A moment bootstrap for the ionic Hubbard model on the chain at n = 1

Spin-½ electrons move on an infinite one-dimensional lattice with sites A and B in each cell. Each cell's bonds, with the far end's cell offset in brackets, are A–B, B–A(1). Each site has two bonds.

  H = −Σ_bonds t T_ij + Σ_sites [(U/2) q_i² + ε q_i],

with T_ij = Σ_σ (c†_iσ c_jσ + h.c.) and q_i = n_i − 1. Here t = 1 and U = 2; ε = 1 on A; ε = −1 on B. There is n = 1 electron per site, and e is the ground-state energy per site. Which families of operators raise the lower bound on e most?

Bounds on e are rounded outwards (lower ones down, upper ones up). Gaps and percentages come from the rounded bounds.

For any operators O_a, the matrix ⟨O_a† O_b⟩ is positive semidefinite. The expectation values (moments) of a ground state averaged over the symmetries of H, particle–hole included, obey this. So the least energy of all symmetric moments that do, and that have the given density, is a lower bound, which a sum of squares certifies. Sites are named by position, so B1 is site B of cell 1. The equations of motion
  [c↑(A1), H] = −[c↑(B0) + c↑(B1)] + c↑(A1) + 2(n↓(A1) − ½) c↑(A1),
  [c↑(B0), H] = −[c↑(A0) + c↑(B0) + c↑(A1)] + 2(n↓(B0) − ½) c↑(B0)
suggest which O to try.

Positive density matrices on single bonds, kept throughout, give e ≥ −1.70928. At that optimum the amplitudes g = ⟨c†_i↑ c_j↑⟩ around site A have Σg² = 2 × 0.467² ≈ 0.436, above Pauli's limit ⟨n↑⟩(1 − ⟨n↑⟩) = 0.353 × 0.647 ≈ 0.228. Operators are taken from windows: those of radius 0 to 6, counted in bonds, around the sites A0 B0 hold 2, 4, 6, 8, 10, 12 and 14 sites. Taking as O every c_i and c†_i in the largest window gives −1.26006. That optimum has Σg² = 2 × 0.3166² ≈ 0.200. The site is empty, spin up, spin down or doubly occupied with probabilities 0.198, 0.3995, 0.3995 and 0.003, for which Cauchy–Schwarz allows 0.3995(√0.198 + √0.003)² ≈ 0.100, so no state has these moments. Adding b_iσ = (2n_i,−σ − 1)c_iσ gives −1.08605. With windows of radius 0, 1, 2, 3, 5 and 6 this bound is −1.70928, −1.17009, −1.10973, −1.09424, −1.08693 and −1.08605.

Upper bounds come from trial states. Uncorrelated sites, filled at random so as to minimize just the on-site terms, have energy 0. A Hartree–Fock state with no appreciable local spins and about equal densities on equivalent sites gives e ≤ −1.02654. Matrix-product states of bond dimension 16, 40 and 100 give e ≤ −1.05983, −1.06004 and −1.06005. A gap is the distance from a lower bound to −1.06005, relative to the energy 1.06005 gained over the uncorrelated sites.

Each round now tries every remaining family and keeps the best. One-site operators fill the window of radius 5, and the others that of radius 4, which has 9 bonds. Here a pair i, j is a bond; a triple i, j, k is any three connected sites; S is the spin. Adjoints and all spin components are included. The 3-site ρ is the density matrix of the sites A0 B0 A1 and B0 A1 B1. A ground state also has ⟨[H, O]⟩ = 0, which is tried for number-conserving O of low degree whose equation needs no new moments. Each entry is the rise of the rounded lower bound, in percent of the distance 0.02600 from −1.08605 to the upper bound, and 0 stands for anything under 0.05.
family | new moments at first | round 1 | round 2 | round 3 | round 4 | round 5 | round 6
{n_i, n_i², S_i, c†_i c_j} | 98 | 0 | 0 | 2.8 | 0 | 0 | 0
{c_i c_i, c_i c_j} | 35 | 0 | 0 | 3.0 | 0 | 0.2 | 0.1
q_i c_j | 65 | 29.1 | 6.7 | 8.4 | kept | kept | kept
S_i c_j | 86 | 56.7 | kept | kept | kept | kept | kept
c†_i c_j c_j | 65 | 14.6 | 3.0 | 6.5 | 4.2 | kept | kept
S_i S_j | 23 | 0 | 0 | 0 | 0 | 0 | 0
{c†_i b_j, b†_i b_j} | 179 | 0 | 0 | 0 | 0 | 0 | 0
S_i b_j | 86 | 16.3 | 9.6 | 4.7 | 1.9 | 0.9 | 0.6
c†_i c_j c_k | 291 | 24.3 | 16.5 | kept | kept | kept | kept
3-site ρ | 47 | 23.4 | 6.8 | 4.9 | 0.3 | 0.5 | 0.2
⟨[H, O]⟩ = 0 | 0 | 2.1 | 0.9 | 1.0 | 0.4 | 0.9 | kept
Once c†_i c_j c_k is in, the gain from c†_i c_j c_j grows from 3.0% to 6.5%. Once c†_i c_j c_k is in, the gain from {c_i c_i, c_i c_j} grows from 0% to 3.0%. Most of what q_i c_j offered in round 1 is also supplied by S_i c_j. Most of what 3-site ρ offered in round 1 is also supplied by S_i c_j.

In the ladder each row adds to those above it. The last columns are some uncertified means at one optimum. Sums and limits use their unrounded values.
added | moments | largest matrix | seconds for this solve alone | lower bound | gap | q_i² on A | q_i on A | q_i² on B | T_ij | S_i·S_j | Σg² | its Cauchy–Schwarz limit
bonds only | 10 | 4 | <0.1 | −1.70928 | 61% | 0.454 | −0.295 | 0.454 | 1.868 | −0.410 | 0.436 | 0.218
c_i | 22 | 14 | <0.1 | −1.26006 | 19% | 0.201 | −0.195 | 0.201 | 1.266 | −0.599 | 0.200 | 0.100
b_i | 46 | 28 | <0.1 | −1.08605 | 2.5% | 0.454 | −0.374 | 0.454 | 1.166 | −0.271 | 0.170 | 0.194
S_i c_j | 132 | 46 | 0.1 | −1.07130 | 1.1% | 0.492 | −0.397 | 0.492 | 1.166 | −0.178 | 0.170 | 0.199
c†_i c_j c_k | 538 | 94 | 1 | −1.06702 | 0.66% | 0.500 | −0.401 | 0.500 | 1.165 | −0.173 | 0.170 | 0.199
q_i c_j | 697 | 112 | 2 | −1.06484 | 0.45% | 0.506 | −0.407 | 0.506 | 1.164 | −0.172 | 0.169 | 0.199
c†_i c_j c_j | 884 | 130 | 3 | −1.06376 | 0.35% | 0.509 | −0.409 | 0.509 | 1.164 | −0.172 | 0.169 | 0.199
⟨[H, O]⟩ = 0 | 884 | 130 | 3 | −1.06352 | 0.33% | 0.512 | −0.411 | 0.512 | 1.164 | −0.171 | 0.169 | 0.199
S_i b_j | 1197 | 148 | 6 | −1.06336 | 0.31% | 0.512 | −0.411 | 0.512 | 1.164 | −0.170 | 0.169 | 0.199
all the others at once | 1718 | 148 | 9 | −1.06329 | 0.31% | 0.513 | −0.411 | 0.513 | 1.164 | −0.170 | 0.169 | 0.199
A spin with two neighbours has Σ_j S_i·S_j ≥ −1. In the row 'c_i', site A holds a spin with probability 0.799, which allows −0.799, yet the sum is −1.198. The later rows respect this to 0.01 at that site.

From the bound −1.06336 after round 6, leaving out c_i costs 0.01923; b_i costs 0.00789; c†_i c_j c_k costs 0.00282; S_i c_j costs 0.00208; q_i c_j costs 0.00113; c†_i c_j c_j costs 0.00089; S_i b_j costs 0.00016; ⟨[H, O]⟩ = 0 costs 0.00016.

The gap 0.00324 of the best bound splits among the terms of H by the difference of their uncertified means:
term | coefficient per site | mean in the bound | in the best trial state | part of the gap
q_i² on A | 0.5 | 0.51261 | 0.52198 | 0.0047
q_i on A | 0.5 | −0.41144 | −0.42140 | −0.0050
q_i² on B | 0.5 | 0.51261 | 0.52198 | 0.0047
q_i on B | −0.5 | 0.41144 | 0.42140 | −0.0050
T_ij | −1 | 1.16446 | 1.16063 | 0.0038

Result: −1.06329 ≤ e ≤ −1.06005, a gap of 0.31%. The best mean-field energy found, −1.02654, is too high by 0.03351 to 0.03675.